BC₃²²⁺ as an irregular cluster: a two-sided bound from Temple's inequality, with the next level bounded by Sturmians

An electron moves around these fixed nuclei, with positions (x, y, z) in bohr:
  1: charge 5 at (−0.27, 0.08, 0.04)
  2: charge 6 at (−0.11, −0.21, −0.03)
  3: charge 6 at (0.01, 0.18, −0.05)
  4: charge 6 at (0.25, −0.01, 0.04)
E is the ground-state energy. In atomic units, without the constant repulsion between the nuclei, H = −∇²/2 + V, where V is the sum over the nuclei of −(charge)/(distance from the nucleus). Write Δ for ∇².
A variational calculation with many Gaussians gives E ≈ −72.98 (computed). It guides the search, but the proof does not rely on it. The task is to bound E from both sides, without a basis set. Proved bounds are rounded outwards at each step, and the window comes from the printed bounds.

Let E₁ be the next level. On these states (H − E)(H − E₁) ≥ 0, as no level lies between. For a trial state with mean ⟨H⟩ < E₁ and variance σ² = ⟨H²⟩ − ⟨H⟩², that gives
  ⟨H⟩ − σ²/(E₁ − ⟨H⟩) ≤ E ≤ ⟨H⟩ (Temple's inequality).
E₁ may be replaced by a proved lower bound that is still above ⟨H⟩, but not by a variational estimate, which is too high. So first bound E₁ from below.

Let T = (k² − ∇²)/2. By the Birman–Schwinger principle, H has as many levels below −k²/2 as −kT⁻¹V has eigenvalues above k. For one nucleus of charge Z, that operator's eigenvalues are Z/n, and its eigenfunctions are the Sturmians of shell n, which are hydrogen-like orbitals that all have the exponent k. Keep the shells n ≤ N on each nucleus, and raise its other eigenvalues to Z/(N + 1). In the inner product ⟨f|T|g⟩, that gives
  −kT⁻¹V ≤ C + F,
where the number C is the sum of Z/(N + 1) over the nuclei, and F is the sum of Z(1/n − 1/(N + 1)) times the projection on each shell that is kept. F has finite rank, so its eigenvalues are those of a small matrix of the Sturmians' overlaps. These are polynomials times exponentials, such as (1 + kR) exp(−kR) for two 1s Sturmians a distance R apart. If C plus F's second largest eigenvalue on these states is at most k, then E₁ ≥ −k²/2. Here are the smallest such k, rounded up, as shells are added:
  N | size of the matrix | C | k | F's two largest eigenvalues | −k²/2, rounded down
  1 | 4 | 11.500 | 14.5 | 3.232, 2.981 | −105.2
  2 | 20 | 7.667 | 11.8 | 5.221, 4.059 | −69.7
  3 | 56 | 5.750 | 10.9 | 7.161, 5.100 | −59.5
At k = 10.9, the condition was verified in interval arithmetic, which proves E₁ ≥ −59.5.

Terms that are alike share a coefficient, and are written as sums:
  Σ is over all the nuclei
  Σ_A is over nucleus 1
  Σ_B is over nucleus 2
  Σ_C is over nucleus 3
  Σ_K is over the pair (1, 3), 0.31 apart
  Σ_L is over the pair (3, 4), 0.32 apart
  Σ_M is over the pair (1, 2), 0.34 apart
  Σ_N is over the pair (2, 3), 0.41 apart
  Σ_O is over the pair (2, 4), 0.42 apart
  Σ_T is over the triple (1, 2, 3)
  Σ_U is over the triple (2, 3, 4)
Inside a sum, a, b and d are the electron's distances from the first, second and third nucleus. So |∇a| = 1 and Δa = 2/a, and c = ∇a·∇b is the cosine of the angle between the directions to the two nuclei. Also r² = x² + y² + z².

Now take ψ = P, with P a combination of Slater-like functions, so that Hψ = VP − ΔP/2. The variance is the mean square of Hψ/ψ − ⟨H⟩, the deviation of the local energy. The tables of regions show where that is large, but do not steer the search. Each round scans a fixed list of functions, with exponents and constants sized from the variational calculation, skipping any that are nearly combinations of those in use. Of the candidates that do not raise ⟨H⟩ too far, it keeps the one that gives the least σ². The others shown are sampled afterwards, favouring a low σ² or ⟨H⟩ but leaving out near-ties with the one kept. These rounds are only computed, and the last state is then treated rigorously.

Using the computed E, draw an exponent at random near 0.9√(−2E), and round it. Start with equal orbitals on all the nuclei, P = Σ(exp(−11a)).
Then ⟨H⟩ ≈ −65.0 and σ² ≈ 2200. Temple's correction is about 2200/5.5 ≈ 400.

Round 1. The variance comes from these regions:
  region | probability | share of σ² | mean deviation there
  within 0.1 of nucleus 1 | 8% | 30% | 48
  within 0.1 of nucleus 2 | 8% | 20% | 39
  within 0.1 of nucleus 3 | 8% | 16% | 25
  within 0.1 of nucleus 4 | 7% | 20% | 41
  in between | 66% | 14% | −17
  over 0.3 from every nucleus | 3% | under 0.5% | −15
Some of the candidates have these Laplacians:
  f = Σ_K(exp(−11b)/(0.2 + a)), Δf = Σ_K((−22/(b(0.2 + a)) + 121/(0.2 + a) − 2/(a(0.2 + a)²) + 22c/(0.2 + a)² + 2/(0.2 + a)³) exp(−11b)).
  f = Σ_M((b − a) exp(−11b)), Δf = Σ_M((−2/a + 2/b − 44 + 22a/b − 121a + 121b + 22c) exp(−11b)).
  f = Σ_K((a − b)² exp(−5.5a − 5.5b)), Δf = Σ_K((4(a − b)/a − 11(a − b)²/a − 4(a − b)/b − 11(a − b)²/b + 4(1 − c) + 60.5(1 + c)(a − b)²) exp(−5.5a − 5.5b)).
  f = Σ_B(exp(−11a)/(0.5 + a)), Δf = Σ_B((−22/(a(0.5 + a)) + 121/(0.5 + a) − 2/(a(0.5 + a)²) + 22/(0.5 + a)² + 2/(0.5 + a)³) exp(−11a)).
  f = exp(−11√(0.1 + r²)), Δf = (121r²/(0.1 + r²) + 11r²/((0.1 + r²)√(0.1 + r²)) − 33/√(0.1 + r²)) exp(−11√(0.1 + r²)).
With the coefficients that minimize σ² for each of the 90 candidates, the results include:
  function | its coefficient | ⟨H⟩ | σ²
  Σ_K(exp(−11b)/(0.2 + a)) | 0.29 | −65.89 | 2090
  Σ_U((a + b + d) exp(−3.7a − 3.7b − 3.7d)) | 27 | −71.65 | 63.2
  Σ_M((b − a) exp(−11b)) | 1.6 | −65.74 | 1880
  Σ_K((a − b)² exp(−5.5a − 5.5b)) | −30 | −65.85 | 1590
  Σ_B(exp(−11a)/(0.5 + a)) | −0.20 | −65.12 | 2050
  exp(−11√(0.1 + r²)) | 45 | −72.17 | 89.3
  Σ_T(exp(−3.7a − 3.7b − 3.7d)) | 27 | −69.96 | 123
Keep Σ_U((a + b + d) exp(−3.7a − 3.7b − 3.7d)). Rounded, P = Σ(exp(−11a)) + 30 Σ_U((a + b + d) exp(−3.7a − 3.7b − 3.7d)).
Then ⟨H⟩ ≈ −71.6 and σ² ≈ 64. Temple's correction is about 64/12 ≈ 5.3.

Round 2. The variance comes from these regions:
  region | probability | share of σ² | mean deviation there
  within 0.1 of nucleus 1 | 2% | 16% | −1
  within 0.1 of nucleus 2 | 3% | 2% | −5
  within 0.1 of nucleus 3 | 5% | 17% | −14
  within 0.1 of nucleus 4 | 5% | 4% | −5
  in between | 77% | 50% | 1
  over 0.3 from every nucleus | 8% | 11% | 9
Some of the candidates have these Laplacians:
  f = Σ_A(a² exp(−20a)), Δf = Σ_A((6 − 120a + 400a²) exp(−20a)).
  f = Σ_K((a² − b²) exp(−20a)), Δf = Σ_K((−120a + 40b²/a + 400a² − 400b² + 80bc) exp(−20a)).
  f = Σ_C(a exp(−11a)), Δf = Σ_C((2/a − 44 + 121a) exp(−11a)).
With the coefficients that minimize σ² for each of the 89 candidates, the results include:
  function | its coefficient | ⟨H⟩ | σ²
  Σ_A(a² exp(−20a)) | 80 | −71.87 | 51.1
  Σ_K((a² − b²) exp(−20a)) | 3.1 | −71.77 | 45.0
  Σ_T(exp(−3.7a − 3.7b − 3.7d)) | 9.7 | −72.52 | 31.4
  Σ_C(a exp(−11a)) | no gain (meaning under about 1%)
Keep Σ_T(exp(−3.7a − 3.7b − 3.7d)). Rounded, P = Σ(exp(−11a)) + 20 Σ_U((a + b + d) exp(−3.7a − 3.7b − 3.7d)) + 10 Σ_T(exp(−3.7a − 3.7b − 3.7d)).
Then ⟨H⟩ ≈ −72.5 and σ² ≈ 31. Temple's correction is about 31/13 ≈ 2.4.

Round 3. The variance comes from these regions:
  region | probability | share of σ² | mean deviation there
  within 0.1 of nucleus 1 | 4% | 26% | 7
  within 0.1 of nucleus 2 | 4% | 2% | −3.0
  within 0.1 of nucleus 3 | 5% | 25% | −11
  within 0.1 of nucleus 4 | 3% | 4% | −4
  in between | 78% | 35% | 0.3
  over 0.3 from every nucleus | 6% | 8% | 5
Some of the candidates have these Laplacians:
  f = Σ_K(exp(−2.2a − 8.8b)), Δf = Σ_K((−4.4/a − 17.6/b + 4.84(17 + 8c)) exp(−2.2a − 8.8b)).
  f = Σ_K(exp(−10a − 10b)), Δf = Σ_K((−20/a − 20/b + 200 + 200c) exp(−10a − 10b)).
  f = exp(−20√(0.03 + r²)), Δf = (400r²/(0.03 + r²) + 20r²/((0.03 + r²)√(0.03 + r²)) − 60/√(0.03 + r²)) exp(−20√(0.03 + r²)).
  f = Σ_N(a² exp(−11b)), Δf = Σ_N((6 − 22a²/b + 121a² − 44ac) exp(−11b)).
  f = Σ_O(exp(−2.2a − 8.8b)), Δf = Σ_O((−4.4/a − 17.6/b + 4.84(17 + 8c)) exp(−2.2a − 8.8b)).
With the coefficients that minimize σ² for each of the 88 candidates, the results include:
  function | its coefficient | ⟨H⟩ | σ²
  Σ_K(exp(−2.2a − 8.8b)) | 1.9 | −72.73 | 20.7
  Σ_K(exp(−10a − 10b)) | no gain
  exp(−20√(0.03 + r²)) | no gain
  Σ_N(a² exp(−11b)) | 2.6 | −72.63 | 26.5
  Σ_O(exp(−2.2a − 8.8b)) | no gain
Keep Σ_K(exp(−2.2a − 8.8b)). Rounded, P = Σ(exp(−11a)) + 23 Σ_U((a + b + d) exp(−3.7a − 3.7b − 3.7d)) + 10 Σ_T(exp(−3.7a − 3.7b − 3.7d)) + 2 Σ_K(exp(−2.2a − 8.8b)).
Then ⟨H⟩ ≈ −72.7 and σ² ≈ 21. Temple's correction is about 21/13 ≈ 1.6.

Round 4. The variance comes from these regions:
  region | probability | share of σ² | mean deviation there
  within 0.1 of nucleus 1 | 3% | 15% | 3
  within 0.1 of nucleus 2 | 3% | 6% | −5
  within 0.1 of nucleus 3 | 7% | 12% | −2
  within 0.1 of nucleus 4 | 3% | 11% | −8
  in between | 78% | 44% | 0.2
  over 0.3 from every nucleus | 6% | 12% | 5
Some of the candidates have these Laplacians:
  f = Σ_A(a exp(−11a)), Δf = Σ_A((2/a − 44 + 121a) exp(−11a)).
  f = Σ_A(exp(−20a)), Δf = Σ_A((400 − 40/a) exp(−20a)).
  f = Σ_A(exp(−30a)), Δf = Σ_A((900 − 60/a) exp(−30a)).
With the coefficients that minimize σ² for each of the 87 candidates, the results include:
  function | its coefficient | ⟨H⟩ | σ²
  Σ_A(a exp(−11a)) | 2.8 | −72.72 | 16.2
  Σ_A(exp(−20a)) | −0.22 | −72.74 | 15.8
  Σ_U(exp(−3.7a − 3.7b − 3.7d)) | 8.0 | −72.81 | 15.4
  Σ_A(exp(−30a)) | −0.15 | −72.74 | 16.5
Keep Σ_U(exp(−3.7a − 3.7b − 3.7d)). Rounded, P = Σ(exp(−11a)) + 16 Σ_U((a + b + d) exp(−3.7a − 3.7b − 3.7d)) + 10 Σ_T(exp(−3.7a − 3.7b − 3.7d)) + 2 Σ_K(exp(−2.2a − 8.8b)) + 8 Σ_U(exp(−3.7a − 3.7b − 3.7d)).
Then ⟨H⟩ ≈ −72.8 and σ² ≈ 15. Temple's correction is about 15/13 ≈ 1.2.

Round 5. The variance comes from these regions:
  region | probability | share of σ² | mean deviation there
  within 0.1 of nucleus 1 | 3% | 18% | 2
  within 0.1 of nucleus 2 | 4% | 7% | −5
  within 0.1 of nucleus 3 | 7% | 13% | −2
  within 0.1 of nucleus 4 | 3% | 9% | −6
  in between | 78% | 47% | 0.3
  over 0.3 from every nucleus | 5% | 6% | 3.2
Some of the candidates have these Laplacians:
  f = Σ_L(exp(−11a)/(0.5 + b)), Δf = Σ_L((−22/(a(0.5 + b)) + 121/(0.5 + b) − 2/(b(0.5 + b)²) + 22c/(0.5 + b)² + 2/(0.5 + b)³) exp(−11a)).
  f = Σ_M((a + b) exp(−5.5a − 5.5b)), Δf = Σ_M((2/a − 11(a + b)/a + 2/b − 11(a + b)/b − 22(1 + c) + 60.5(1 + c)(a + b)) exp(−5.5a − 5.5b)).
  f = Σ_N(exp(−5.5a − 11b)), Δf = Σ_N((−11/a − 22/b + 151.25 + 121c) exp(−5.5a − 11b)).
  f = Σ_K(exp(−8.8a − 2.2b)), Δf = Σ_K((−17.6/a − 4.4/b + 4.84(17 + 8c)) exp(−8.8a − 2.2b)).
With the coefficients that minimize σ² for each of the 86 candidates, the results include:
  function | its coefficient | ⟨H⟩ | σ²
  Σ_L(exp(−11a)/(0.5 + b)) | no gain
  Σ_M((a + b) exp(−5.5a − 5.5b)) | 5.1 | −72.79 | 13.5
  Σ_A(a exp(−11a)) | 3.1 | −72.82 | 10.4
  Σ_N(exp(−5.5a − 11b)) | −6.4 | −72.87 | 12.1
  Σ_K(exp(−8.8a − 2.2b)) | −0.70 | −72.78 | 13.5
  Σ_K((a² − b²) exp(−20a)) | 2.2 | −72.81 | 11.0
Keep Σ_A(a exp(−11a)). Rounded, P = Σ(exp(−11a)) + 13 Σ_U((a + b + d) exp(−3.7a − 3.7b − 3.7d)) + 8 Σ_T(exp(−3.7a − 3.7b − 3.7d)) + 1.5 Σ_K(exp(−2.2a − 8.8b)) + 8 Σ_U(exp(−3.7a − 3.7b − 3.7d)) + 3 Σ_A(a exp(−11a)).
Then ⟨H⟩ ≈ −72.82 and σ² ≈ 10. Temple's correction is about 10/13 ≈ 0.77.

Round 6. The variance comes from these regions:
  region | probability | share of σ² | mean deviation there
  within 0.1 of nucleus 1 | 3% | 2% | 1.6
  within 0.1 of nucleus 2 | 4% | 6% | −3.5
  within 0.1 of nucleus 3 | 7% | 19% | −2
  within 0.1 of nucleus 4 | 3% | 6% | −3.4
  in between | 78% | 59% | 0.2
  over 0.3 from every nucleus | 5% | 8% | 3.1
Some of the candidates have these Laplacians:
  f = Σ_M(b exp(−11a)), Δf = Σ_M((2/b − 22b/a + 121b − 22c) exp(−11a)).
  f = Σ_C(exp(−11a)/(0.2 + a)), Δf = Σ_C((−22/(a(0.2 + a)) + 121/(0.2 + a) − 2/(a(0.2 + a)²) + 22/(0.2 + a)² + 2/(0.2 + a)³) exp(−11a)).
With the coefficients that minimize σ² for each of the 85 candidates, the results include:
  function | its coefficient | ⟨H⟩ | σ²
  Σ_C(a exp(−11a)) | 3.2 | −72.891 | 7.11
  Σ_M(b exp(−11a)) | −0.32 | −72.823 | 10.2
  Σ_C(exp(−11a)/(0.2 + a)) | −0.071 | −72.870 | 8.29
  Σ_K(exp(−11b)/(0.2 + a)) | −0.66 | −72.882 | 7.57
Keep Σ_C(a exp(−11a)). Rounded, P = Σ(exp(−11a)) + 10 Σ_U((a + b + d) exp(−3.7a − 3.7b − 3.7d)) + 7 Σ_T(exp(−3.7a − 3.7b − 3.7d)) + 2 Σ_K(exp(−2.2a − 8.8b)) + 8 Σ_U(exp(−3.7a − 3.7b − 3.7d)) + 3 Σ_A(a exp(−11a)) + 3 Σ_C(a exp(−11a)).
Then ⟨H⟩ ≈ −72.89 and σ² ≈ 7.2. Temple's correction is about 7.2/13 ≈ 0.55.
One more round still finds a gain, but only six rounds were planned, so stop here.

For the last state kept, integration with interval arithmetic on boxes, with separate bounds at the nuclei and far away, gives −72.915 ≤ ⟨H⟩ ≤ −72.869 and σ² ≤ 7.29. Temple's correction is at most 7.29/13.3 ≤ 0.549, which proves −73.464 ≤ E ≤ −72.869, a window of 0.60.